A particle in an octomino

· · · A ·
B C D E ·
F · · G H

A to H are unit squares. Bound the lowest eigenvalue λ of the continuum −∇² in the lettered region, with ψ = 0 on its walls. How is the kinetic energy shared between the directions?

Bounds, including the ranges in percent, are rounded outwards (lower ones down, upper ones up). Gaps and those ranges come from the printed bounds.

Enlarging the region lowers λ, so the enclosing 5×3 box gives λ ≥ π²(1/25 + 1/9) ≥ 1.491. Rounding it into a disc of the same area 8 also lowers it (Faber–Krahn), so λ ≥ 2.4048²π/8 ≥ 2.271. Along a wall-to-wall chord of length ℓ, the kinetic energy is at least π²/ℓ² per unit probability. Summed over the axis-parallel chords through a point, 1/ℓ² is 1/16 + 1/9 = 25/144 in E; 1/16 + 1/4 = 5/16 in B; 1/9 + 1/4 = 13/36 in G; 1/16 + 1 = 17/16 in C and D; 1/9 + 1 = 10/9 in A; 1/4 + 1 = 5/4 in F and H. So λ ≥ 25π²/144 ≥ 1.713.

The inscribed 4×1 rectangle BCDE gives λ ≤ 17π²/16 ≤ 10.49. A better trial state mixes the normalized ground states of four rectangles, each extended by zero: u₁ on BCDE (4×1, level 10.49), u₂ on AEG (1×3, level 10.97), u₃ on BF (1×2, level 12.34) and u₄ on GH (2×1, level 12.34). Where they overlap, (∫uᵢuⱼ, ∫∇uᵢ·∇uⱼ) is (0.171, 0.295) for u₁u₂; (0.144, 0.445) for u₁u₃; (0.214, 0.767) for u₂u₄. These are rounded to the safe side, and ψ = 10u₁ + 9u₂ + 3u₃ + 3u₄ has ∫ψ² ≥ 249.976 and ∫|∇ψ|² ≤ 2280.908, so λ ≤ 9.125.

Hersch's method gives each shared edge its own number p, and adds p∫ψ² over that edge to the energy on one side and −p∫ψ² on the other, which changes nothing in total. Each square then separates into intervals with these Robin coefficients at their ends (∞ at walls), and λ is at least the lowest square's level. The table gives each interval's two coefficients and its ground state, with rounded constants and coordinates measured within the square, and adds up the exact levels, each rounded down.

square | x ends: ground state | y ends: ground state | level ≥
A | (∞, ∞): sin(πx) | (−1.9, ∞): sinh(1.80(1−y)) | 9.86 − 3.24 = 6.62
B | (∞, −0.4): sin(1.26x) | (1.9, ∞): sin(2.27(1−y)) | 1.59 + 5.14 = 6.73
C | (0.4, −1.7): cosh(1.76x + 0.23) | (∞, ∞): sin(πy) | −3.12 + 9.86 = 6.74
D | (1.7, −1.8): cosh(1.80x + 1.8) | (∞, ∞): sin(πy) | −3.26 + 9.86 = 6.60
E | (1.8, ∞): sin(2.25(1−x)) | (0.4, 1.9): cos(1.28y − 0.30) | 5.04 + 1.63 = 6.67
F | (∞, ∞): sin(πx) | (∞, −1.9): sinh(1.80y) | 9.86 − 3.24 = 6.62
G | (∞, 1.9): sin(2.27x) | (∞, −0.4): sin(1.26y) | 5.14 + 1.59 = 6.73
H | (−1.9, ∞): sinh(1.80(1−x)) | (∞, ∞): sin(πy) | −3.24 + 9.86 = 6.62

Hence λ ≥ 6.60, set by D. Subdividing tightens this. Each row below uses the optimal p on its grid for the lower bound, and Rayleigh–Ritz with piecewise biquadratic functions for the upper one. Graded parts grow as 1:3:5:… from both ends.

parts per side | numbers p | functions | lower | upper | gap/upper | time
1 | 7 | 15 | 6.68 | 7.95 | 16% | 7 ms
2 equal | 46 | 93 | 7.02 | 7.83 | 10% | 10 ms
4 equal | 220 | 441 | 7.36 | 7.75 | 5.0% | 30 ms
8 equal | 952 | 1905 | 7.54 | 7.72 | 2.3% | 0.1 s
8 graded | 952 | 1905 | 7.618 | 7.701 | 1.1% | 90 ms
16 graded | 3952 | 7905 | 7.673 | 7.698 | 0.32% | 0.4 s

The certificate's 6.60 closes 80% of the gap between Faber–Krahn's 2.271 and the upper bound 7.698.

Let T be the ground state's kinetic energy along the x axis. Multiplying that term by t is the same as dividing lengths along the axis by √t, and the new level is at most 7.698 + (t − 1)T.

t | lower | upper | hence
0.25 | 3.2016 | 3.2109 | T ≤ 6.00
0.64 | 5.823 | 5.850 | T ≤ 5.21
0.81 | 6.756 | 6.790 | T ≤ 4.96
1.21 | 8.485 | 8.529 | T ≥ 3.74
1.44 | 9.186 | 9.229 | T ≥ 3.38
4 | 11.878 | 11.895 | T ≥ 1.39

With 7.673 ≤ λ ≤ 7.698, T is 48% to 65% of λ along x (the best trial state has 57.0%).